6 + 4 unequal charges on the sphere S² with the Gaussian core exp(−3r²)

10 classical particles lie on the unit sphere in ℝ³: 6 of kind A with charge q = 1 and 4 of kind B with charge q = 3. A pair at chord distance r has the energy qq′ times exp(−3r²). Enclose the lowest total energy E₀.

Bounds are rounded outwards (lower ones down, upper ones up). Unless stated otherwise, gaps come from the printed bounds.

With t = x·y = 1 − r²/2, two unit charges have f(t) = exp(6t − 6). The zonal polynomials of S² are P₁ = t, P₂ = (3t² − 1)/2, P₃ = (5t³ − 3t)/2, P₄ = (35t⁴ − 30t² + 3)/8, … By the addition theorem, Σ_ij z_i z_j P_k(t_ij) ≥ 0 for any weights z.

First take z = q. Then any h = Σ c_k P_k ≤ f with c₁, c₂, … ≥ 0 gives E₀ ≥ [324c₀ − 42h(1)]/2, as Σq = 18 and Σq² = 42. That is the Delsarte–Yudin problem for M = 54/7 ≈ 7.714 equal particles. If their low multipoles vanished, a particle's partners would have Σ t^j = M⟨t^j⟩ − 1, with the uniform average ⟨t^j⟩, that is −1, 1.5714, −1, 0.5429, … The best h of degree m touches f at the nodes t of their Gauss or Radau rule, with weights w, and proves 21 Σ w f. The table uses the unrounded t and w.
m | t (w) | f(t) | lower bound
1 | −0.149 (6.71) | 0.001014 | 0.14
2 | −1 (1.52), 1/10 (5.19) | 6.144×10⁻⁶, 0.004517 | 0.492
3 | −0.745 (2.51), 0.207 (4.21) | 2.838×10⁻⁵, 0.008558 | 0.757

A single h touches f at the same t for all pairs, whatever their charges. Instead give pairs of the kinds a and b their own h_ab = c_ab + Σ G_k[a, b] P_k ≤ f. If the matrices G_k are positive semidefinite, each multipole term T_k = ½ Σ_ij q_i q_j G_k[a_i, a_j] P_k(t_ij) is nonnegative, and E is a constant plus Σ_pairs qq′(f − h_ab) + Σ T_k. A certificate of degree 4, checked in interval arithmetic, is
h_AA = 0.050612 + 0.12763 P₁ + 0.13341 P₂ + 0.08862 P₃ + 0.03223 P₄
h_AB = 0.030367 + 0.07083 P₁ + 0.06601 P₂ + 0.03406 P₃ + 0.00687 P₄
h_BB = 0.017826 + 0.03931 P₁ + 0.03267 P₂ + 0.0131 P₃ + 0.00147 P₄
The G_k pass an exact positivity test, with determinants 2.5×10⁻⁷, 1.2×10⁻⁶, 8.4×10⁻⁷, 1.8×10⁻⁷. The constant is qq′c_ab for each pair, less ½q² Σ_k G_k[a, a] for each particle:
E₀ ≥ 15 × 0.050612 + 72 × 0.030367 + 54 × 0.017826 − 3 × 0.38189 − 18 × 0.08655 = 1.204638.

Semidefinite programs give the best certificates. The middle columns are the dual optimum's nearest shell with at least 0.05 partners, as t (partners), and are uncertified.
degree | A around A | A around B | B around B | lower bound | seconds
1 | −0.032 (5) | −0.117 (6) | −0.203 (3) | 0.15 | 0.04
2 | 0.275 (4.33) | 0.15 (4.09) | 0.026 (2.67) | 0.605 | 0.07
4 | 0.519 (2.49) | 0.3 (3.2) | 0.133 (2.12) | 1.2051 | 0.1
5 | 0.498 (2.86) | 0.315 (2.72) | 0.153 (2.31) | 1.2192 | 0.1
9 | 0.502 (2.73) | 0.317 (2.83) | 0.148 (2.23) | 1.2231 | 0.2
16 | 0.502 (2.75) | 0.317 (2.81) | 0.149 (2.24) | 1.2236 | 0.4

The best of 800 numerical descents (point group C2v) has its nearest pairs in these ranges (up to four in a row).
pairs | t (partners) | energy of all such pairs
A around A | 0.58 to 0.53 (2.33), 0.09 (1.33), −0.33 (0.67), −0.75 (0.67) | 0.48353
A around B | 0.36 (1), 0.28 to 0.26 (1.5), −0.53 (1), −0.66 to −0.67 (1.5) | 0.48913
B around B | 0.17 to 0.12 (2.5), −0.89 (0.5) | 0.30067
So 1.2236 ≤ E₀ ≤ 1.2734. Relative to the upper bound, the gap is 41% with a single h of degree 3, and with matrices 88% at degree 1, 52% at 2, 5.4% at 4, 4.3% at 5, 4.0% at 9 and 3.9% at 16.

From unrounded values, the last gap comes from f − h on AA pairs (57%), f − h on AB pairs (15%), T₅ (11%), f − h on BB pairs (5%) and other terms, each no larger (12% in all). In the degree-16 certificate, the top eigenvectors of G₁, G₂, …, times the charges, weight a B 1.65, 1.45, 1.1, 0.5, −0.69 times as much as an A, against the charge ratio 3.